Searching for the best lower bound from a fixed number of operators: 4 electrons in 4 orbitals of the cation O[CH+]Cl with its H4–O–C–Cl dihedral at 60°

The cation CH₂ClO⁺ (SMILES O[CH+]Cl), turned about its O–C bond so that the dihedral H4–O–C–Cl is 60° (from 0°). Bond lengths in Å: O–C 1.25; C–H5 1.10. We keep 4 electrons in 4 localized RHF/def2-SVP orbitals, and freeze the other 28. Filled in the mean field: 1 = σ(C–H5), 2 = p(Cl). Empty: 3 = π*(O–C), 4 = σ*(C–H5).

Let a_p and b_p remove an up and a down electron from orbital p, and E_pq = a_p†a_q + b_p†b_q. Then H = Σ h_pq E_pq + ½ Σ (pq|rs) (E_pq E_rs − δ_qr E_ps) is defined by these rounded integrals, with h_pq = h_qp and (pq|rs) = (qp|rs) = (rs|pq). Any others are set to zero. That can drop small repulsion integrals. With that and the rounding, this H is only a model of the active space. Energies are in millihartree.
h11 = −2328, h22 = −1811, h33 = −1683, h44 = −1375, h12 = −1, h13 = −1, h14 = −110, h23 = 84, h24 = −2, h34 = 16
(11|11) = 732, (11|22) = 276, (11|33) = 477, (11|44) = 644, (22|22) = 495, (22|33) = 337, (22|44) = 263, (33|33) = 534, (33|44) = 442, (44|44) = 633
(12|12) = 4, (13|13) = 42, (14|14) = 151, (23|23) = 58, (24|24) = 3, (34|34) = 24
(11|13) = 2, (11|14) = 29, (11|23) = −79, (11|24) = 3, (22|14) = 42, (22|23) = 60, (22|24) = −2, (33|14) = 109, (33|23) = −75, (33|34) = 2, (44|13) = 2, (44|14) = −13, (44|23) = −70, (44|24) = 3
(12|13) = −13, (12|14) = 2, (12|24) = 3, (12|34) = −9, (13|14) = −2, (13|24) = −8, (13|34) = 28, (14|23) = −25, (24|34) = −7

E₀ is the lowest energy of this finite-basis H for N↑ = 2 up and N↓ = 2 down electrons. Write u_p = a_p†a_p and d_p = b_p†b_p for the occupations. ⟨H⟩ is linear in the moments, the expectation values of normal-ordered products, which make up the reduced density matrices (RDMs). As H is real, we can take the state to be real, so that a product and its adjoint have the same moment. We also average every state over exchanging up and down, so that ⟨d1⟩ = ⟨u1⟩ and so on. Minimizing ⟨H⟩ over all values of the moments that meet a chosen set of necessary conditions is a semidefinite program, and gives a lower bound (the variational 2-RDM method, or bootstrap).

The N-representability conditions that we impose are:
- Sum rules: ⟨(N↑ − 2)X⟩ = ⟨(N↓ − 2)X⟩ = 0, where X is 1, a_p†a_q or b_p†b_q.
- Box bounds: a product of occupations has a moment between 0 and 1, and any other moment is within ±0.5.
- ⟨A†A⟩ ≥ 0 for each single operator A that is a product of one or two creators or annihilators.
- The square O†O has ⟨O†O⟩ ≥ 0 for every real combination O of the operators in a chosen basis, so that their moment matrix ⟨A†B⟩ is positive semidefinite. It has a block for each way of changing N↑ and N↓, up to exchanging them: a†a (with b†b and 1), a†b, aa, ba, a†a†, a†b†, a and a†. Complete blocks give the P (pair), Q (hole pair) and G (particle–hole) conditions.

This H is small enough to diagonalize, so we do that first. To make a trial state, we take the main kets of the exact lowest state, and optimize and round their amplitudes. This trial state, which we don't normalize, gives an upper bound. In its kets, pq creates the singlet pair a_p†b_q† + a_q†b_p†, and pp creates a_p†b_p†.
ψ = 200|11 22⟩ − 17|22 44⟩ − 12|11 33⟩ − 6|22 33⟩ − 4|11 23⟩ + 4|14 23⟩ + 2|13 24⟩ + |14 33⟩ + |33 44⟩
Its energy is U ≈ −5974.063, and its correlation energy, counted from its first ket, is 19.1. The orbitals hold 1.98, 1.99, 0.01 and 0.02 electrons. By the gap we mean U minus the lower bound, and by a gain or loss a rise or fall of the lower bound. We also solve with complete blocks beforehand, and use that bound and E₀ to judge our progress and decide when to stop.

We start with the operators that come nearest to annihilating ψ, those whose ⟨A†A⟩ in ψ is under 0.5 times its average over all states with this number and spin:
Block a†a: all but the constant, u1, u2, a3†a1, a3†a2, a4†a1, a4†a2, d1, d2, b3†b1, b3†b2, b4†b1 and b4†b2
Block a†b: all but a3†b1, a3†b2, a4†b1 and a4†b2
Block aa: all but a2a1
Block ba: all but b1a1, b2a1, b1a2 and b2a2
Block a†a†: all but a3†a4†
Block a†b†: all but a3†b3†, a3†b4†, a4†b3† and a4†b4†
Block a: a3, a4
Block a†: a1†, a2†
The bound is then −6317.

We may add 8 operators, and want the smallest gap. We first choose them greedily. At each step we look for single operators or small groups that would rule out the current minimizer, and shortlist them, mainly by cheap estimates that use ψ. We try each candidate by solving again, and keep the one that raises the bound most per operator. Those that we show or work through are picked afterwards: the winner, and a sample that favours large gains and violations. Choices are made before rounding, and ties or very near ties are broken arbitrarily. Gains, losses and computed bounds follow from the rounded gaps, so a very small gain or loss shows as zero. Moments, matrix entries, weights and other diagnostics are each rounded from unrounded values, so they can disagree in the last digits, or show as zero when small. Numbers are computed in floating point unless they are called proved. Proved bounds are rounded outwards, and the windows between them come from the printed numbers, as do percentages. By the minimizer we mean the optimal moments, taken near their analytic centre if they aren't unique.

The dual solution is a certificate: it writes ⟨H⟩ as the bound plus nonnegative terms, such as weighted squares. A term's slack is its value in ψ, so the slacks add up to the gap and show where the bound, or ψ, falls short. In a tight certificate, an operator's square can therefore have a large weight only if the operator nearly annihilates ψ. A certificate's split into squares isn't unique, so squares that we quote in different places can come from different splits. In tables, O combines the new operators, and perhaps some already in the basis, so that its square has a negative average at the minimizer.

Step 1. The gap is 343. We try 35 candidates, and show 9.
Slack in each block or other part of the certificate, leaving out any that rounds to zero: box bounds 326, single operators 6, a†a 3, a†b 2, ba 2, a†a† 1, a†b† 3.
The off-diagonal moments that lower the minimizer's energy most, relative to ψ, are ⟨d1a2†a3⟩ = 0.5 (−0.02 in ψ; coefficient −316 in ⟨H⟩, counting every term with this moment), ⟨u1a2†a3⟩ = 0.5 (−0.02 in ψ; coefficient −264 in ⟨H⟩) and ⟨a1†b1†b4a4⟩ = −0.5 (−0.08 in ψ; coefficient 302 in ⟨H⟩).
add | O | ⟨O†O⟩ | in ψ | gain
a3†a1 | a2†a1 + a2†a4 + 0.7 a3†a1 | −0.91 | 0.50 | 97
a3†a2 | a1†a2 + a1†a4 − 0.7 a3†a2 | −0.91 | 0.49 | 138
a4†a1 | a2†a3 − a4†a3 − 0.7 a4†a1 | −0.91 | 0.48 | 219
b3†b1 | a1†a3 − a1†a4 + 0.7 b3†b1 | −0.91 | 0.45 | 97
b3†b2 | a1†a4 − a2†a3 − 0.7 b3†b2 | −0.91 | 0.39 | 138
b4†b1 | a1†a3 − a1†a4 − 0.7 b4†b1 | −0.91 | 0.38 | 219
a4†b1 | a1†b3 − a1†b4 + 0.7 a4†b1 | −0.91 | 0.38 | 156
b1a2 | b3a2 − b1a3 + 0.7 b1a2 | −0.91 | 0.52 | 68
a4†b3† | a1†b1† + a1†b2† − 0.7 a4†b3† | −0.91 | 0.46 | 71
We keep a4†a1, which moves an electron from σ(C–H5) to σ*(C–H5). To see why b1†b4 and a4†a1 go together, note that b1†b4|22 44⟩ = a4†a1|11 22⟩. These kets have amplitudes −17 and 200 in ψ, so they cancel in b1†b4 + 0.085 a4†a1. Its square averages to 0.00053 in ψ, against 0.0077 for b1†b4 alone. The new certificate has a4†a1 in the square of b1†b4 − 0.33 b2†b3 − 0.23 a2†a3 + 0.15 a4†a1 + …, with weight 1034, and its cross terms with a4†a1 supply all of the coefficient 302 of ⟨a1†b1†b4a4⟩ in ⟨H⟩.

Step 2. The gap is 124.0. We try 33 candidates, and show 10.
Terms with most slack, taking at most one from each block: 116(0.5 + ⟨a2†b2†b3a3⟩) has 51; 84(0.5 + ⟨a1†b1†b3a3⟩) has 40; 32(0.5 − ⟨a1†b2†b4a3⟩) has 16.
(a) The minimizer has ⟨a2†b2†b4a4⟩ = −0.5 (0.00 in ψ; coefficient 6 in ⟨H⟩), ⟨u2⟩ = 0.99, ⟨u4⟩ = 0.01 and ⟨u2d4⟩ = 0.01. For O = a2†b4 − 0.4 a4†b2,
⟨O†O⟩ = [⟨u4⟩ − ⟨u2d4⟩] + 0.16[⟨u2⟩ − ⟨u2d4⟩] + 0.8⟨a2†b2†b4a4⟩ = 0.00 + 0.16 − 0.40 = −0.24, against 0.16 in ψ.
Adding a4†b2 would constrain ⟨a2†b2†b4a4⟩, whose box-bound term has slack 3. It gains 7.6.
(b) The minimizer has ⟨a1†b1†b3a3⟩ = −0.5 (−0.03 in ψ; coefficient 84 in ⟨H⟩), ⟨u1d1⟩ = 0.98 and ⟨u3d3⟩ = 0.00. For O = b3a3 + 0.4 b1a1,
⟨O†O⟩ = ⟨u3d3⟩ + 0.16⟨u1d1⟩ + 0.8⟨a1†b1†b3a3⟩ = 0.00 + 0.16 − 0.40 = −0.24, against 0.14 in ψ.
Adding b1a1 would constrain ⟨a1†b1†b3a3⟩, whose box-bound term has slack 40. It gains 38.1.
(c) The minimizer has ⟨a1†b1†b3a3⟩ = −0.5 (−0.03 in ψ; coefficient 84 in ⟨H⟩) and ⟨a2†b2†b3a3⟩ = −0.5 (−0.06 in ψ; coefficient 116 in ⟨H⟩). For A = a1†b1†, B = a2†b2† and C = a3†b3†,
⟨A†A⟩ = 1 − 2⟨u1⟩ + ⟨u1d1⟩ = 0
⟨A†B⟩ = ⟨a1†b1†b2a2⟩ = 0, ⟨B†B⟩ = 1 − 2⟨u2⟩ + ⟨u2d2⟩ = 0.00
⟨A†C⟩ = ⟨a1†b1†b3a3⟩ = −0.5, ⟨B†C⟩ = ⟨a2†b2†b3a3⟩ = −0.5, ⟨C†C⟩ = 1 − 2⟨u3⟩ + ⟨u3d3⟩ = 0.97
So O = A + B + 0.7C has ⟨O†O⟩ = −0.92, against 0.38 in ψ.
Adding a3†b3† would constrain ⟨a2†b2†b3a3⟩ and ⟨a1†b1†b3a3⟩, whose box-bound terms have slack 51 + 40 = 91. It gains 89.1.
Gains from other candidates: a3†a1 → 56.3; a3†a2 → 55.2; b3†b2 → 46.8; a3†b1 → 42.2; a3†b2 → 59.2; a4†b1 → 13.7; b2a2 → 51.5.
We keep a3†b3†, which puts a pair into π*(O–C).

Step 3. The gap is 34.9. We try 25 candidates, and show 8.
Terms with most slack: 32(0.5 − ⟨a1†b2†b4a3⟩) has 16; the square of b1†b4 − 0.4 b2†b3 − 0.29 a2†a3 + 0.18 a4†a1 + … with weight 756 has 7; the square of a1†b1† + 0.75 a2†b2† + 0.19 a3†b3† − 0.12 a2†b3† + … with weight 248 has 5.
(a) The minimizer has ⟨a1†b2†b4a3⟩ = 0.5 (0.01 in ψ; coefficient −32 in ⟨H⟩), ⟨u1⟩ = 0.99, ⟨u4⟩ = 0.01, ⟨u1u3⟩ = 0.02 and ⟨u2u4⟩ = 0.01. For O = b2†b4 − 0.4 a3†a1,
⟨O†O⟩ = [⟨u4⟩ − ⟨u2u4⟩] + 0.16[⟨u1⟩ − ⟨u1u3⟩] − 0.8⟨a1†b2†b4a3⟩ = 0.00 + 0.16 − 0.40 = −0.24, against 0.15 in ψ.
Adding a3†a1 would constrain ⟨a1†b2†b4a3⟩, whose box-bound term has slack 15.7. It gains 19.2.
(b) The minimizer has ⟨a2†b2†b4a4⟩ = −0.5 (0.00 in ψ; coefficient 6 in ⟨H⟩) and ⟨u2⟩ = 0.98. For O = b2†b4 + 0.4 a4†a2,
⟨O†O⟩ = [⟨u4⟩ − ⟨u2u4⟩] + 0.16[⟨u2⟩ − ⟨u2u4⟩] + 0.8⟨a2†b2†b4a4⟩ = 0.00 + 0.16 − 0.40 = −0.24, against 0.16 in ψ.
Adding a4†a2 would constrain ⟨a1†b2†b4a3⟩ and ⟨a2†b2†b4a4⟩, whose box-bound terms have slack 15.7 + 3.0 = 18.7. It gains 18.8.
Gains from other candidates: b3†b2 → 2.6; a4†b1 → 16.3; b2a1 → 14.1; b1a2 → 14.1; a3†b4† → 17.0; a4†b3† → 17.0.
We keep a3†a1, which moves an electron from σ(C–H5) to π*(O–C).

If a square averages to −v at the minimizer, forcing it up to zero should raise the bound by about kv²/2, where k is its stiffness. A new operator often gains more than that, since it allows other squares too. One extra solve gives the stiffness of every square: 1/k = gᵀ(∇²Φ)⁻¹g, where g is the gradient of that average with respect to the independent moments, and Φ = −μ Σ log det is the interior-point solver's barrier, summed over the blocks and scalar inequalities, at the central path's point with μ = gap/200. These estimates can be a poor guide, so we leave them out at steps where box bounds account for much of the gap, and out of a step's table, or its set of worked examples, if that has an estimate far above the gap.

Step 4. The gap is 15.72. We try 25 candidates, and show 10.
Slack by part: box bounds 3.0, a†a 8.3, a†b 1.4, aa 0.1, ba 0.4, a†a† 0.1, a†b† 2.4.
Off the diagonal, the energy is lowered most by ⟨a1†b2†b3a4⟩ = 0.11 (0.02 in ψ; coefficient −100 in ⟨H⟩), ⟨a2†b2†b3a3⟩ = −0.11 (−0.06 in ψ; coefficient 116 in ⟨H⟩), ⟨a2†a3⟩ = −0.036 (−0.018 in ψ; coefficient 336 in ⟨H⟩) and ⟨a1†b1†b4a4⟩ = −0.103 (−0.084 in ψ; coefficient 302 in ⟨H⟩).
The minimizer has ⟨u1d4⟩ = 0.0056 (0.001 in ψ), ⟨a1†b1†b4a4⟩ = −0.103 (−0.084 in ψ; coefficient 302 in ⟨H⟩), ⟨u1⟩ = 0.99 and ⟨u4⟩ = 0.0118. For O = a1†b4 − 0.1 a4†b1,
⟨O†O⟩ = [⟨u4⟩ − ⟨u1d4⟩] + 0.01[⟨u1⟩ − ⟨u1d4⟩] + 0.2⟨a1†b1†b4a4⟩ = 0.0062 + 0.0098 − 0.0206 = −0.0046, against 0.00033 in ψ.
Adding a4†b1 would give the enlarged matrix the lowest eigenvalue −0.0072, whose eigenvector's square has stiffness 20000, which suggests a gain of 0.52. It gains 1.05.
Other candidates:
add | lowest eigenvector of the enlarged matrix | eigenvalue −v | eigenvector's square in ψ | k | kv²/2 | gain
a3†a2 | 0.7 b1†b4 − 0.6 b2†b3 + 0.2 a1†a4 − 0.2 a3†a2 + … | −0.024 | 0.016 | 10000 | 2.9 | 5.28
a4†a2 | 0.9 b2†b4 + 0.4 a4†a2 − 0.08 b1†b3 + 0.08 a1†a3 + … | −0.21 | 0.15 | 910 | 20 | 3.26
b4†b2 | 0.9 a2†a4 + 0.4 b4†b2 + 0.08 b1†b3 − 0.07 a1†a3 + … | −0.21 | 0.15 | 910 | 20 | 3.46
a3†b1 | 0.9 a2†b4 − 0.3 a1†b3 − 0.1 a2†b1 + 0.1 a3†b1 + … | −0.0079 | 0.0083 | 13000 | 0.41 | 1.25
a4†b2 | 0.9 a2†b4 − 0.4 a4†b2 − 0.2 a1†b3 − 0.07 a4†b3 + … | −0.22 | 0.15 | 880 | 21 | 4.39
b2a1 | 0.9 b3a4 + 0.4 b4a3 − 0.2 b3a1 − 0.1 b2a1 + … | −0.0049 | 0.0095 | 9200 | 0.11 | 0.17
b1a2 | 0.9 b4a3 + 0.4 b3a4 − 0.2 b1a3 − 0.1 b1a2 + … | −0.0049 | 0.0095 | 9200 | 0.11 | 0.17
b2a2 | 0.9 b4a4 + 0.4 b2a2 + 0.2 b3a3 + 0.07 b3a2 + … | −0.22 | 0.15 | 890 | 22 | 3.53
a4†b4† | 0.9 a2†b2† + 0.4 a4†b4† + 0.2 a1†b1† + 0.09 a3†b3† + … | −0.22 | 0.14 | 940 | 23 | 4.88
We keep a3†a2, which moves an electron from p(Cl) to π*(O–C).

Step 5. The gap is 10.44. We try 24 candidates, and show 8.
(a) The minimizer has ⟨a2†b2†b4a4⟩ = −0.5 (0.00 in ψ; coefficient 6 in ⟨H⟩), ⟨u2⟩ = 0.99, ⟨u4⟩ = 0.01 and ⟨u2u4⟩ = 0.01. For O = a2†a4 + 0.4 b4†b2,
⟨O†O⟩ = [⟨u4⟩ − ⟨u2u4⟩] + 0.16[⟨u2⟩ − ⟨u2u4⟩] + 0.8⟨a2†b2†b4a4⟩ = 0.00 + 0.16 − 0.40 = −0.24, against 0.16 in ψ.
Adding b4†b2 gains 3.61.
(b) The minimizer has ⟨u2d2⟩ = 0.99 and ⟨u4d4⟩ = 0.00. For O = b4a4 + 0.4 b2a2,
⟨O†O⟩ = ⟨u4d4⟩ + 0.16⟨u2d2⟩ + 0.8⟨a2†b2†b4a4⟩ = 0.00 + 0.16 − 0.40 = −0.24, against 0.17 in ψ.
Adding b2a2 gains 3.36.
(c) For O = a2†b2† + 0.4 a4†b4†,
⟨O†O⟩ = [1 − 2⟨u2⟩ + ⟨u2d2⟩] + 0.16[1 − 2⟨u4⟩ + ⟨u4d4⟩] + 0.8⟨a2†b2†b4a4⟩ = 0.01 + 0.16 − 0.40 = −0.23, against 0.16 in ψ.
Adding a4†b4† gains 4.83.
Gains from other candidates: b3†b1 → 0.42; b3†b2 → 1.68; a4†b1 → 0.71; a4†b2 → 2.95; b1a1 → 2.11.
We keep a4†b4†, which puts a pair into σ*(C–H5). Note that a1†b1†|22 44⟩ = a4†b4†|11 22⟩. These kets have amplitudes −17 and 200 in ψ, so they cancel in a1†b1† + 0.085 a4†b4†. Its square averages to 0.00090 in ψ, against 0.0080 for a1†b1† alone. The new certificate has a4†b4† in the square of a1†b1† + 0.1 a4†b4† + 0.04 a2†b2† + 0.03 a3†b3† + …, with weight 709, and its cross terms with a4†b4† supply 137 of the coefficient 302 of ⟨a1†b1†b4a4⟩ in ⟨H⟩.

Steps 6 to 8, showing only what we keep:
step | gap | add | O | ⟨O†O⟩ | in ψ | gain
6 | 5.61 | b1a1 | b4a4 + 0.1 b1a1 | −0.0067 | 0.00023 | 1.80
7 | 3.81 | b4†b1 | a1†a4 − b2†b3 − 0.1 a3†a2 + 0.1 b4†b1 | −0.010 | 0.0023 | 1.40
8 | 2.411 | a4†b1 | a1†b4 − 0.8 a2†b3 − 0.1 a4†b1 | −0.0034 | 0.0034 | 0.488

With 8 operators added, the bound is −5975.986 and the gap is 1.923.

Later choices can make earlier ones redundant, so we next try swaps. We take out each of the added operators in turn, try up to 20 likely others in its place, and list the best of them. For up to seven rounds we make the best swap, unless it gains very little. After the first round, a table may show only the best swap and a random sample of the others.

Swap 1. The gap is 1.923.
Terms with most slack: the square of b1†b4 + 0.68 a2†a1 + 0.67 a1†a4 − 0.59 b1†b3 + … with weight 141 has 0.35; the square of a1†b4 − 0.78 a2†b3 − 0.73 a1†b1 + 0.59 a2†b2 + … with weight 64 has 0.23.
take out | gap without it | put in | gap then
a3†a1 | 2.591 | a3†b2 | 1.654
a3†a2 | 8.38 | b3†b2 | 1.940
a4†a1 | 6.59 | b3†b2 | 2.326
b4†b1 | 3.66 | b3†b2 | 2.292
a4†b1 | 2.411 | a3†b2 | 1.924
b1a1 | 3.38 | b2a2 | 2.881
a3†b3† | 6.68 | a3†b2 | 3.92
a4†b4† | 6.44 | b2a2 | 2.920
Without a3†a1, the minimizer has ⟨a1†b2†b4a3⟩ = 0.06 (0.01 in ψ; coefficient −32 in ⟨H⟩). For A = a2†b3, B = a1†b4, C = a3†b2 and D = a4†b1,
⟨A†A⟩ = ⟨u3⟩ − ⟨u2d3⟩ = 0.0057
⟨A†B⟩ = −⟨a1†b3†b4a2⟩ = −0.0033, ⟨B†B⟩ = ⟨u4⟩ − ⟨u1d4⟩ = 0.008
⟨A†C⟩ = −⟨a2†b2†b3a3⟩ = 0.073, ⟨B†C⟩ = −⟨a1†b2†b4a3⟩ = −0.057, ⟨C†C⟩ = ⟨u2⟩ − ⟨u2d3⟩ = 0.99
⟨A†D⟩ = −⟨a1†b2†b4a3⟩ = −0.057, ⟨B†D⟩ = −⟨a1†b1†b4a4⟩ = 0.083, ⟨C†D⟩ = −⟨a1†b3†b4a2⟩ = 0.00, ⟨D†D⟩ = ⟨u1⟩ − ⟨u1d4⟩ = 0.99
So O = A − 0.9B − 0.1C + 0.1D has ⟨O†O⟩ = −0.013, against 0.0012 in ψ.
We swap a3†a1 for a3†b2.

Swap 2. The gap is 1.654.
Slack by part: a†a 0.70, a†b 0.30, aa 0.05, ba 0.25, a†a† 0.05, a†b† 0.30.
take out | gap without it | put in | gap then
a3†a2 | 7.79 | b3†b2 | 1.654
a4†a1 | 6.06 | b3†b2 | 2.106
b4†b1 | 4.46 | b3†b2 | 2.106
a3†b2 | 2.591 | a3†a1 | 1.923
a4†b1 | 3.27 | a3†a1 | 1.924
b1a1 | 3.55 | a3†b1 | 2.866
a3†b3† | 7.36 | a3†a1 | 3.92
a4†b4† | 7.10 | b2a2 | 3.51
These swaps would gain very little, if anything, so we stop.

A greedy search favours the blocks that it has already opened. So for each block that lacks more than 4 operators at the start, we also try filling it first, and using the others only once it stops gaining. In both stages we undo any last steps that gain little per operator. These are the operators picked, with the gap after each:
Block a†a first: a4†a1 → 124.0; a3†a1 → 67.7; a3†a2 → 18.78; a4†a2 → 15.41; b4†b1 → 13.84; u1 and d2 → 9.37; a3†b3† → 4.12.
We also try a beam search, with a tighter shortlist. It extends each basis by only its most promising candidates, and keeps the best four such bases of each size, counting those with equal gaps as one. It ends with the same operators as the greedy search.

We can also work downwards, by completing blocks and then repeatedly dropping the new operators that the certificate needs least, until few enough are left:
blocks completed | new operators | gap with them all | left after pruning | gap
all | 31 | 0.833 | a3†a2, a4†a1, b3†b1, b4†b1, b1a1, b2a2, a3†b3†, a4†b4† | 2.096
We also try completing block a†a, but even that doesn't beat the greedy choice, so we don't prune it.

The best choice that we kept is a3†a2, a4†a1, b4†b1, a3†b2, a4†b1, b1a1, a3†b3† and a4†b4†, with a gap of 1.654 against the greedy 1.923. It has 7 operators in common with the greedy choice.

Completing every block, which gives all of P, Q and G, would leave a gap of 0.833. Adding the T1 and T2 conditions as well, ⟨O†O + OO†⟩ ≥ 0 for every cubic O, would leave 0.100.

The sum-of-squares certificate for the conditions that we chose, rounded to rational numbers and verified in exact arithmetic, proves E₀ ≥ −5975.718. These are some of its main squares:
weight | operator | slack
624 | a1†b1† + 0.1 a2†b2† + 0.08 a4†b4† − 0.06 a2†b3† + … | 0.11
418 | b1†b4 + 0.8 a1†a4 − 0.53 b2†b3 + 0.32 d3 + … | 0.32
377 | a2†b2† + 0.33 a2†b3† + 0.33 a3†b2† + 0.06 a1†b4† + … | 0.07
291 | b4a4 + 0.29 b3a3 − 0.17 b4a1 − 0.17 b1a4 + … | 0.12
191 | a2†b3 − 0.42 a1†b4 − 0.24 a3†b3 + 0.1 a2†b4 + … | 0.04
56 | b1†b3 + 0.79 a1†a3 + 0.71 b2†b1 + 0.67 a2†a1 + … | 0.19
Since a1†b1† puts an electron into the nearly full σ(C–H5), it nearly annihilates ψ, and its square averages to only 0.0080 there.
Since b1†b4 takes an electron from the nearly empty σ*(C–H5), it nearly annihilates ψ, and its square averages to only 0.0077 there.

With the trial state, we have proved −5975.718 ≤ E₀ ≤ −5974.063, a window of 1.655, or 8.7% of ψ's correlation energy. Our earlier diagonalization gave E₀ ≈ −5974.163, so the lower bound is off by 1.555 and the upper by 0.100.